A dodecomino in the magnetic field B = 1.5

■ ■ ■ ·
■ ■ · ·
■ ■ ■ ·
■ ■ ■ ■

These unit squares have the origin at the picture's lower left corner. Bound the lowest eigenvalue λ₁ of the continuum (−i∇ − A)², with curl A = B and hard walls.

Bounds, including that on |A|, are rounded outwards (lower ones down, upper ones up). Percentages come from the printed bounds.

The flux is 1.5×12/2π = 2.86 quanta. Take A = B(−0.5y + 1, 0.5x − 1).

hull corner | A/B | squared
(0, 0) | (1, −1) | 2
(4, 0) | (1, 1) | 2
(4, 1) | (0.5, 1) | 1.25
(3, 4) | (−1, 0.5) | 1.25
(0, 4) | (−1, −1) | 2

So |A| ≤ 1.42B, and by the triangle inequality no √λₙ moves faster than 1.42 per unit of B. If the bound so carried for level n exceeds Ritz value n − 1, Lehmann–Goerisch restores tight lower bounds below n. Each step thus spends at least one level. At B = 0, where Lehmann–Goerisch starts the chain from Liu's bound on a higher level, 2.5101 ≤ λ₁ ≤ 2.5104. Each row carries one bound to the next field, checks it against the Ritz value below it, and encloses λ₁ there.

at the old B | new B | carried bound | Ritz | λ₁
λ₂₂ ≥ 31.29 | 0.14 | (√31.29 − 0.1988)² ≥ 29.10 | λ₂₁ ≤ 28.64 | 2.512 to 2.513
λ₂₁ ≥ 28.43 | 0.19 | (√28.43 − 0.071)² ≥ 27.67 | λ₂₀ ≤ 27.47 | 2.514 to 2.515
λ₁₉ ≥ 27.06 | 0.32 | (√27.06 − 0.1846)² ≥ 25.17 | λ₁₈ ≤ 24.90 | 2.522 to 2.524
λ₁₈ ≥ 24.71 | 0.38 | (√24.71 − 0.0852)² ≥ 23.87 | λ₁₇ ≤ 23.73 | 2.528 to 2.529
λ₁₆ ≥ 23.21 | 0.42 | (√23.21 − 0.0568)² ≥ 22.66 | λ₁₅ ≤ 22.41 | 2.532 to 2.533
λ₁₅ ≥ 22.23 | 0.56 | (√22.23 − 0.1988)² ≥ 20.39 | λ₁₄ ≤ 20.26 | 2.549 to 2.550
λ₁₄ ≥ 20.20 | 0.62 | (√20.20 − 0.0852)² ≥ 19.44 | λ₁₃ ≤ 19.30 | 2.558 to 2.559
λ₁₃ ≥ 19.19 | 0.73 | (√19.19 − 0.1562)² ≥ 17.84 | λ₁₂ ≤ 17.68 | 2.576 to 2.578
λ₁₂ ≥ 17.64 | 0.81 | (√17.64 − 0.1136)² ≥ 16.69 | λ₁₁ ≤ 16.60 | 2.592 to 2.593
λ₁₁ ≥ 16.52 | 0.92 | (√16.52 − 0.1562)² ≥ 15.27 | λ₁₀ ≤ 15.22 | 2.615 to 2.617
λ₁₀ ≥ 15.12 | 1.07 | (√15.12 − 0.213)² ≥ 13.50 | λ₉ ≤ 13.36 | 2.652 to 2.653
λ₈ ≥ 13.16 | 1.23 | (√13.16 − 0.2272)² ≥ 11.56 | λ₇ ≤ 11.46 | 2.698 to 2.699
λ₇ ≥ 11.39 | 1.31 | (√11.39 − 0.1136)² ≥ 10.63 | λ₆ ≤ 10.55 | 2.723 to 2.724
λ₆ ≥ 10.45 | 1.38 | (√10.45 − 0.0994)² ≥ 9.817 | λ₅ ≤ 9.658 | 2.746 to 2.747
λ₅ ≥ 9.602 | 1.5 | (√9.602 − 0.1704)² ≥ 8.574 | λ₄ ≤ 7.762 | 2.78809 to 2.78836

After 15 steps with 1426 quintic functions (6.3 s), 2.78809 ≤ λ₁ ≤ 2.78836, a width of 0.097% of the magnetic shift, which is about 2.78836 − 2.5101 = 0.27826. Also 4.151 ≤ λ₂ ≤ 4.152 and 5.856 ≤ λ₃ ≤ 5.858. The Landau bound λ₁ ≥ B reaches 54% of λ₁, and the diamagnetic bound, which is the field-free 2.5101, reaches 90%. Uncertified, the field-free state has the position covariance C ≈ [0.259, −0.105; −0.105, 0.495], so its shift B² det C/tr C ≈ 0.350 in the best linear gauge is 1.26 times the true one.